Weighted Anderson clusters for a spin-½ Heisenberg strip with two sites and two triangles per cell

Each cell n ∈ ℤ has spins aₙ and bₙ of length ½ (ħ = 1), and

H = Σₙ [aₙ·bₙ + bₙ·aₙ₊₁ + aₙ·aₙ₊₁ + aₙ·aₙ₊₂].

Bound the ground-state energy per cell, e, by sharing each coupling among its copies in a finite cluster, equally and then optimally.

Gaps come from the printed, rounded bounds.

If the translates of K add up to H, then e is at least K's lowest level. All bounds are verified and rounded outwards. On the consecutive sites a₁, b₁, a₂, b₂, a₃ (written a₁…a₃), equal shares give

K = (1/2) (a₁·b₁ + a₂·b₂ + b₁·a₂ + b₂·a₃ + a₁·a₂ + a₂·a₃) + a₁·a₃.

The sectors of K begin at −(3 + √5)/4 ≈ −1.30902 for total spin ½ (5 multiplets), −0.559 for 3/2 (4) and 1 for 5/2 (1). So e ≥ −1.310.

The lowest multiplet has ⟨a₁·b₁⟩ = −0.11 and ⟨a₂·b₂⟩ = −0.47; ⟨b₁·a₂⟩ = −0.47 and ⟨b₂·a₃⟩ = −0.11. To first order, moving part of a positive coupling to a copy with a higher mean raises the level. Optimizing and rounding gives

K = 0.67 a₁·b₁ + 0.33 a₂·b₂ + 0.33 b₁·a₂ + 0.67 b₂·a₃ + 0.5 a₁·a₂ + 0.5 a₂·a₃ + a₁·a₃.

The sectors of K begin at −1.1983 for total spin ½, −0.680 for 3/2 and 1 for 5/2. So e ≥ −1.199. This cluster's −1.198 in the table below uses the shares before rounding.

Matrix-product states of bond dimension χ give e ≤ −0.795 (χ = 2), −0.885 (χ = 4), −0.899 (χ = 8), −0.909 (χ = 16), −0.912 (χ = 32) and −0.913 (χ = 48). For 11 of the 19 clusters tried, picked by their results, the table has the lower bound with equal shares, that level's total spin, and the bound with optimized shares. A gap is the distance to −0.913 as a fraction of |e| ≈ 0.913.

cluster | spins | states | equal shares | total spin | gap | optimized | gap | time
a₁…a₃ | 5 | 32 | −1.310 | ½ | 43% | −1.198 | 31% | 0.01 s
a₁…b₃ | 6 | 64 | −1.270 | 1 | 39% | −1.165 | 28% | 0.03 s
a₁…a₄ | 7 | 128 | −1.129 | ½ | 24% | −1.106 | 21% | 0.03 s
a₁…b₄ | 8 | 256 | −1.141 | 0 | 25% | −1.105 | 21% | 0.1 s
a₁…a₅ | 9 | 512 | −1.042 | ½ | 14% | −0.996 | 9.1% | 0.2 s
a₁…b₅ | 10 | 1024 | −1.072 | 0 | 17% | −0.996 | 9.1% | 0.4 s
a₁…a₆ | 11 | 2048 | −1.012 | ½ | 11% | −0.972 | 6.5% | 0.5 s
a₁…b₆ | 12 | 4096 | −1.021 | 0 | 12% | −0.972 | 6.5% | 1 s
a₁…a₇ | 13 | 8192 | −1.000 | ½ | 9.5% | −0.959 | 5.0% | 2 s
b₁…b₇ | 13 | 8192 | −1.035 | ½ | 13% | −0.972 | 6.5% | 4 s
a₁…b₇ | 14 | 16384 | −1.003 | 1 | 9.9% | −0.958 | 4.9% | 5 s

So −0.958 ≤ e ≤ −0.913. The lower bound comes from the row a₁…b₇, by a separate certificate that is not printed. Optimized, a₁…a₅ already beats the −1.000 of 13 spins with equal shares. On a₁…a₆ optimizing gains 0.040. With the rest kept equal, reweighting aₙ·bₙ alone recovers 44% of the unrounded gain; bₙ·aₙ₊₁ alone, 44%; aₙ·aₙ₊₁ alone, 7%; aₙ·aₙ₊₂ alone, 16% (separate gains need not add up).

On a₁…b₇, the rounded shares below, listed from left to right, prove e ≥ −0.959. This cluster's −0.958 in the table above uses the shares before rounding. At the optimum, some state of the lowest level gives all copies of a term one mean. The means are uncertified.

term | copies' means at equal shares | new shares | common mean at the optimum | trial state
aₙ·bₙ | −0.18, −0.24, −0.19, −0.08, −0.06, −0.19, −0.47 | 0.04, 0.11, 0.27, 0.3, 0.2, 0.06, 0.02 | −0.289 | −0.299
bₙ·aₙ₊₁ | −0.46, −0.26, −0.41, −0.52, −0.55, −0.35 | 0.05, 0.2, 0.3, 0.27, 0.12, 0.06 | −0.302 | −0.303
aₙ·aₙ₊₁ | −0.02, −0.05, −0.01, −0.02, −0.03, −0.04 | 0.04, 0.16, 0.28, 0.3, 0.17, 0.05 | −0.027 | −0.024
aₙ·aₙ₊₂ | −0.51, −0.35, −0.26, −0.32, −0.31 | 0.14, 0.2, 0.29, 0.21, 0.16 | −0.340 | −0.288

Periodic rings have the uncertified energies per cell −0.8588 for 6 cells (above [−0.958, −0.913]), −0.9278 for 7 (inside) and −0.9406 for 8 (inside).

With coupling J on aₙ·aₙ₊₂, the cluster a₁…a₃ has these rounded best shares. The upper bounds use χ ≤ 16.

J | equal-share bound | shares of aₙ·bₙ | bₙ·aₙ₊₁ | aₙ·aₙ₊₁ | e ≥ | e ≤
0.25 | −0.843 | 0.54, 0.46 | 0.46, 0.54 | 0.5, 0.5 | −0.833 | −0.760
0.5 | −0.979 | 0.58, 0.42 | 0.42, 0.58 | 0.5, 0.5 | −0.944 | −0.793
1.5 | −1.666 | 0.75, 0.25 | 0.25, 0.75 | 0.5, 0.5 | −1.507 | −1.066
2 | −2.031 | 0.75, 0.25 | 0.25, 0.75 | 0.5, 0.5 | −1.827 | −1.243